Bottom of the lowest band, from local energies, in a body-centred cubic lattice with space group Ia3̄d

A particle in the infinite continuum has H = −∇² + V, where

V = 3 C₁ + 3 C₂
C₁ = sin 2x cos y sin z + cyclic
C₂ = cos 3x sin 3y sin 2z + cyclic

Lengths are in units of a/2π and energies of (2πħ/a)²/2m, for a cube of side a. Reciprocal vectors G = (h, j, l) have integer entries with h + j + l even, and |G|² = h² + j² + l². Bound the least energy E₀, which is measured from V's mean. “+ cyclic” adds the two images, under x → y → z → x, of all the terms before it in its sum.

Bounds are rounded outwards (lower ones down, upper ones up). Percentages come from the printed numbers.

Term by term V ≥ −(3×3 + 3×3) = −18, and subdividing the cell proves V ≥ v = −6.08. To improve on E₀ ≥ −6.08, write H = (∇ + ∇S)†·(∇ + ∇S) + ε, with S real and periodic. Here ε = V + ∇²S − |∇S|² is the local energy of exp(−S). The first term is nonnegative and annihilates exp(−S), so min ε ≤ E₀ ≤ max ε (Barta).

Build S from C₁ and C₂. Each symmetrized wave C below has −∇²C = tC, so its coefficient in ∇Cᵢ·∇Cⱼ is that in CᵢCⱼ times (tᵢ + tⱼ − t)/2.

wave | t | size at most
C₁ | 6 | 3
C₂ | 22 | 3
C₃ = cos(2x + 2y) + cos(2x − 2y) + cyclic | 8 | 6
C₄ = sin 3x sin 2y cos z − cos 3x sin y sin 2z + cyclic | 14 | 6
C₅ = cos 4x + cos 4y + cos 4z | 16 | 3
C₆ = cos 4x cos 2y − cos 4x cos 2z + cyclic | 20 | 6
C₇ = cos 4x cos 2y cos 2z + cyclic | 24 | 3
C₈ = sin 4x cos 3y sin z + sin 4x cos y sin 3z + cyclic | 26 | 6
C₉ = sin 5x sin 2y cos z + cos 5x sin y sin 2z + cyclic | 30 | 6
C₁₀ = cos(4x + 4y) + cos(4x − 4y) + cyclic | 32 | 6
C₁₁ = sin 6x cos y sin z + cyclic | 38 | 3
C₁₂ = cos 5x sin 3y sin 2z − sin 5x sin 2y cos 3z + cyclic | 38 | 6
C₁₃ = sin 5x sin 4y cos z − cos 5x sin y sin 4z + cyclic | 42 | 6
C₁₄ = cos 4x cos 4y cos 4z | 48 | 1
C₁₅ = sin 5x sin 4y cos 3z + cos 5x sin 3y sin 4z + cyclic | 50 | 6
C₁₆ = cos 6x cos 4y − cos 6x cos 4z + cyclic | 52 | 6
C₁₇ = sin 6x cos 5y sin z + sin 6x cos y sin 5z + cyclic | 62 | 6
C₁₈ = cos(6x + 6y) + cos(6x − 6y) + cyclic | 72 | 6
C₁₉ = sin 6x cos 5y sin 5z + cyclic | 86 | 3
C₂₀ = cos 6x cos 6y cos 4z + cyclic | 88 | 3

C₁² = 3/8 + (1/4) C₁ − (1/16) C₃ + (1/4) C₄ − (1/8) C₅ − (1/8) C₆ − (1/4) C₂ + (1/8) C₇, so |∇C₁|² = 9/4 + (3/4) C₁ − (1/8) C₃ − (1/4) C₄ + (1/4) C₅ + (1/2) C₆ + (5/4) C₂ − (3/4) C₇
C₁C₂ = −(1/4) C₁ + (1/16) C₃ − (1/8) C₄ + (1/8) C₆ − (1/8) C₇ + (1/8) C₈ + (1/8) C₉ − (1/16) C₁₀ + (1/8) C₁₂ + (1/8) C₁₃ + (3/8) C₁₄ − (1/8) C₁₅, so ∇C₁·∇C₂ = −(11/4) C₁ + (5/8) C₃ − (7/8) C₄ + (1/2) C₆ − (1/4) C₇ + (1/8) C₈ − (1/8) C₉ + (1/8) C₁₀ − (5/8) C₁₂ − (7/8) C₁₃ − (15/4) C₁₄ + (11/8) C₁₅
C₂² = 3/8 − (1/8) C₅ − (1/4) C₁₁ + (1/8) C₁₆ + (1/4) C₁₇ − (1/16) C₁₈ − (1/4) C₁₉ + (1/8) C₂₀, so |∇C₂|² = 33/4 − (7/4) C₅ − (3/4) C₁₁ − (1/2) C₁₆ − (9/4) C₁₇ + (7/8) C₁₈ + (21/4) C₁₉ − (11/4) C₂₀

For S = s₁C₁ + s₂C₂, ε has mean −2.25 s₁² − 8.25 s₂², and its terms include C₁ times 3 − 6 s₁ − 0.75 s₁² + 5.5 s₁s₂ and C₂ times 3 − 22 s₂ − 1.25 s₁².

The coefficients 0.5 and 3/22 would make ∇²S cancel V. Tuned for a term-by-term estimate, S = 0.52 C₁ + 0.12 C₂ gives
ε = −0.7272 + 0.0204 C₁ + 0.022 C₂ − 0.0442 C₃ + 0.1768 C₄ − 0.0424 C₅ − 0.1976 C₆ + 0.234 C₇ − 0.0156 C₈ + 0.0156 C₉ − 0.0156 C₁₀ + 0.0108 C₁₁ + 0.078 C₁₂ + 0.1092 C₁₃ + 0.468 C₁₄ − 0.1716 C₁₅ + 0.0072 C₁₆ + 0.0324 C₁₇ − 0.0126 C₁₈ − 0.0756 C₁₉ + 0.0396 C₂₀.
The waves add up to at most 7.0608 in size, so E₀ ≥ −7.788, which is no better than v.

Tuned for the true minimum, S = 0.38 C₁ + 0.12 C₂ gives
ε = −0.4437 + 0.8625 C₁ + 0.1795 C₂ − 0.03895 C₃ + 0.1159 C₄ − 0.0109 C₅ − 0.1178 C₆ + 0.1311 C₇ − 0.0114 C₈ + 0.0114 C₉ − 0.0114 C₁₀ + 0.0108 C₁₁ + 0.057 C₁₂ + 0.0798 C₁₃ + 0.342 C₁₄ − 0.1254 C₁₅ + 0.0072 C₁₆ + 0.0324 C₁₇ − 0.0126 C₁₈ − 0.0756 C₁₉ + 0.0396 C₂₀.
Subdivision proves −1.458 ≤ ε ≤ 0.83 everywhere.

Since min ε is concave in S, it can be maximized numerically, and then proved by subdivision. The listed waves join S in order of their terms' sizes in the last ε above. The shortfall is measured from the upper end of −0.7027 ≤ E₀ ≤ −0.7026, which Ritz's method and a Schur complement give in 520 fully symmetric functions (the ground state is positive, so it has that symmetry).

waves in S | rounded coefficients of C₁, C₂ | E₀ ≥ | relative shortfall | time
C₁ and C₂ | 0.39, 0.12 | −1.435 | 104% | 0.5 s
+ C₆, C₁₅ | 0.42, 0.11 | −1.317 | 87% | 0.8 s
+ C₄, C₇, C₁₃ | 0.44, 0.11 | −1.101 | 57% | 0.9 s
+ C₃, C₁₂, C₁₄, C₁₇, C₁₉ | 0.48, 0.12 | −0.836 | 19% | 1.1 s
+ C₅, C₈, C₉, C₁₀, C₁₁, C₁₆, C₁₈, C₂₀ | 0.49, 0.12 | −0.791 | 13% | 1.9 s

Add one wave to C₁ and C₂ and optimize again, for six of the 18 others. C₄ with a rounded coefficient of 0.022 gives E₀ ≥ −1.363 (removing 9.8% of the shortfall), C₆ with −0.015 gives −1.330 (14%), C₇ with −0.0030 gives −1.396 (5.3%) and C₁₃ with 0.0026 gives −1.380 (7.5%). C₁₂ and C₁₅ each remove little or nothing.

Second-order perturbation theory gives −3²×(3/8)/6 − 3²×(3/8)/22 ≈ −0.7159, which is provably too low, by about 1.9% of |E₀|.